Exactly solvable pieces for the SU(4) Heisenberg model on a modulated triangular lattice, J = (1/2, 2/3, 1, 1/4)

SU(4) spins, each with four colours, sit on an infinite triangular lattice with a periodic pattern of couplings. Its 2D cell has four sites (A1, A2, B1, B2), and B1(1,0) is B1 shifted by (1,0) cells. Each cell's twelve bonds form four symmetry classes:
class 1, J₁ = 1/2: A1–B1, A1–B2, A2–B1(1,0), A2–B2(1,1) (making chains)
class 2, J₂ = 2/3: B1–B2, B1–B2(0,1) (making chains)
class 3, J₃ = 1: A1–B1(1,0), A1–B2(1,0), A2–B1, A2–B2(0,1) (making chains)
class 4, J₄ = 1/4: A1–A2, A1–A2(0,−1) (making chains)
H = Σ J Pᵢⱼ counts each bond once, and Pᵢⱼ swaps two sites' colours. Bound the ground-state energy per site, e.

Decimal bounds are rounded outwards (lower ones down, upper ones up). Gaps and percentages come from the printed numbers.

Let pₖ be the mean of ⟨P⟩ over class k. The classes have 1, 1/2, 1 and 1/2 bonds per site, so e = (1/2)p₁ + (1/3)p₂ + p₃ + (1/8)p₄. An operator inequality on a small piece, averaged over its symmetry copies, constrains p₁, p₂, p₃ and p₄ in any state. Minimizing e under such constraints gives a lower bound. A piece's sites are numbered as listed. The sum C of all swaps within a set equals Σ (column − row) over the boxes of its Young diagram, which has at most four rows, and subsets' diagrams combine by the Littlewood–Richardson rule. Diagrams are given by row lengths, in the order of the C terms.

Single bonds allow −1 ≤ p₁, p₂, p₃, p₄ ≤ 1, so e ≥ −47/24, with the optimum p = (−1, −1, −1, −1).

Stars.
(a) On the four-arm star {A1, B1, B2, B1(1,0), B2(1,0)}, P₁₂+P₁₃+P₁₄+P₁₅ = C(1…5) − C(2…5) has minimum −3, at [2,1³] [2,1,1] (C = −5, −2), and next −2, for example at [2,2,1] [2,2] (C = −2, 0). Its bonds 1–2, 1–3 (class 1) and 1–4, 1–5 (class 3) give 2p₁ + 2p₃ ≥ −3, which the last optimum's −4 violates.
(b) On the six-arm star {A1, A2, B1, B2, A2(0,−1), B1(1,0), B2(1,0)}, P₁₂+P₁₃+P₁₄+P₁₅+P₁₆+P₁₇ = C(1…7) − C(2…7) has minimum −3, at [2³,1] [2³] (C = −6, −3), [3,2,1,1] [3,2,1] (C = −3, 0) and [4,1³] [4,1,1] (C = 0, 3), and next −2. Its bonds 1–3, 1–4 (class 1), 1–6, 1–7 (class 3) and 1–2, 1–5 (class 4) give 2p₁ + 2p₃ + 2p₄ ≥ −3, which the last optimum's −6 violates.
(c) The six-arm star {B1, A1, A2, B2, A1(−1,0), A2(−1,0), B2(0,1)} has the levels of (b). Its bonds 1–2, 1–6 (class 1), 1–4, 1–7 (class 2) and 1–3, 1–5 (class 3) give 2p₁ + 2p₂ + 2p₃ ≥ −3, which the last optimum's −6 violates.
By p₃ ≥ −1, (a), (b) and (c), e = (1/2)p₃ + (1/48)(2p₁ + 2p₃) + (1/16)(2p₁ + 2p₃ + 2p₄) + (1/6)(2p₁ + 2p₂ + 2p₃) ≥ −1/2 − 1/16 − 3/16 − 1/2 = −5/4, now at p = (−1/2, 0, −1, 0).

Simplices gain nothing, as p = (−1/2, 0, −1, 0) still satisfies all 3 inequalities kept for these pieces, which aren't listed here.

Complete multipartite pieces gain nothing, as p = (−1/2, 0, −1, 0) still satisfies both inequalities kept for these pieces: 2p₁ + 2p₃ ≥ −4, from equal weights on the square {A1, A2, B1, B1(1,0)} (opposite corners first); and p₁ + p₂ + p₃ + p₄ ≥ −4, from equal weights on the square {A1, B1, A2, B2} (opposite corners first).

Pieces with weighted inner bonds.
(d) On the triangle {A1, B1(1,0), B2(1,0)}, 2(P₁₂+P₁₃) − P₂₃ = 2C(1…3) − 3C(2,3) has minimum −3, at [1³] [1,1] (C = −3, −1) and [2,1] [2] (C = 0, 1), and next 3, for example at [2,1] [1,1] (C = 0, −1). Its bonds 2–3 (class 2) and 1–2, 1–3 (class 3), counted with their weights, give −p₂ + 4p₃ ≥ −3, which the last optimum's −4 violates.
The new optimum also rests on a piece of an earlier kind.
(e) The four-arm star {A1, A2, A2(0,−1), B1(1,0), B2(1,0)} has the levels of (a). Its bonds 1–4, 1–5 (class 3) and 1–2, 1–3 (class 4) give 2p₃ + 2p₄ ≥ −3, which the last optimum's −2 satisfies.
By (e), (b), (c) and (d), e = (1/30)(2p₃ + 2p₄) + (7/240)(2p₁ + 2p₃ + 2p₄) + (53/240)(2p₁ + 2p₂ + 2p₃) + (13/120)(−p₂ + 4p₃) ≥ −1/10 − 7/80 − 53/80 − 13/40 = −47/40, now at p = (0, −3/5, −9/10, −3/5).

Trial states give upper bounds.
A group of n sites, antisymmetrized in n colours, has P = −1 inside. Between groups of n and m sites with s colours in common, ⟨P⟩ = s/(nm).
Colour {A1} with 1 and {A2, B1, B2(0,1)} with 2,3,4, and repeat in every cell. Then p₁ = (2 × 0 + 2 × 1/3)/4 = 1/6, p₂ = (−1 + 1/3)/2 = −1/3, p₃ = (2 × (−1) + 2 × 0)/4 = −1/2 and p₄ = 0, so e ≤ −19/36 < −0.5277.
Colour {A1, A2(1,0), B1(1,0), B2(1,1)} with 1,2,3,4, and repeat in every cell. Then p₁ = 1/4, p₂ = (−1 + 1/4)/2 = −3/8, p₃ = (3 × (−1) + 1/4)/4 = −11/16 and p₄ = 1/4, so e ≤ −21/32 = −0.65625.
Random colours have e = 47/96, and the second state gains 55/48 on that.

Each row keeps the pieces above it, except in the last column. Gaps run from the exact fractions above to the −21/32 of the second state, relative to that gain.
pieces added | inequalities kept for these pieces (the strongest for each left side) | e ≥ | gap | e ≥ from these and single bonds
single bonds | 8 | −1.9584 | 114% | −1.9584
stars | 27 | −1.2500 | 52% | −1.2500
simplices | 3 | −1.2500 | 52% | −1.9584
complete multipartite pieces | 2 | −1.2500 | 52% | −1.9584
pieces with weighted inner bonds | 125 | −1.1750 | 45% | −1.9584
Of the inequalities kept in all rows together, 150 aren't printed above, as no bound in the table needs them.

So −1.1750 ≤ e ≤ −0.6562. The second state leaves slack 17/8 in (e), 21/8 in (b), 11/8 in (c) and 5/8 in (d). Multiplied by 1/30, 7/240, 53/240 and 13/120, that is 14%, 15%, 59% and 13% of the gap of 83/160 (101% in all, owing to rounding). With e ≤ −21/32, single bonds and the lettered inequalities force p₃ ≤ 0.135.

With unweighted pieces alone, the bound depends on the number of colours as follows:
colours | inequalities that decide | e ≥
2 | 2p₁ + 2p₃ ≥ −1 (four-arm star); p₂ + 2p₃ ≥ 0 (triangle); p₁ + p₃ + p₄ ≥ 0 (triangle); 2p₁ + p₂ ≥ 0 (triangle) | −7/48
3 | p₂ + 2p₃ ≥ −2 (three-arm star); 2p₃ + 2p₄ ≥ −2 (four-arm star); 2p₁ + 2p₃ ≥ −2 (four-arm star); 2p₂ + 2p₃ ≥ −2 (four-arm star) | −1
4 | p₃ ≥ −1 (bond); 2p₁ + 2p₃ ≥ −3 (four-arm star); 2p₁ + 2p₃ + 2p₄ ≥ −3 (six-arm star); 2p₁ + 2p₂ + 2p₃ ≥ −3 (six-arm star) | −5/4
5 | p₁ ≥ −1 (bond); p₃ ≥ −1 (bond); 2p₁ + 2p₃ + 2p₄ ≥ −4 (six-arm star); 2p₁ + 2p₂ + 2p₃ ≥ −4 (six-arm star) | −3/2
6 | p₁ ≥ −1 (bond); p₃ ≥ −1 (bond); 2p₁ + 2p₃ + 2p₄ ≥ −5 (six-arm star); 2p₁ + 2p₂ + 2p₃ ≥ −5 (six-arm star) | −83/48
8 | p₁ ≥ −1 (bond); p₂ ≥ −1 (bond); p₃ ≥ −1 (bond); p₄ ≥ −1 (bond) | −47/24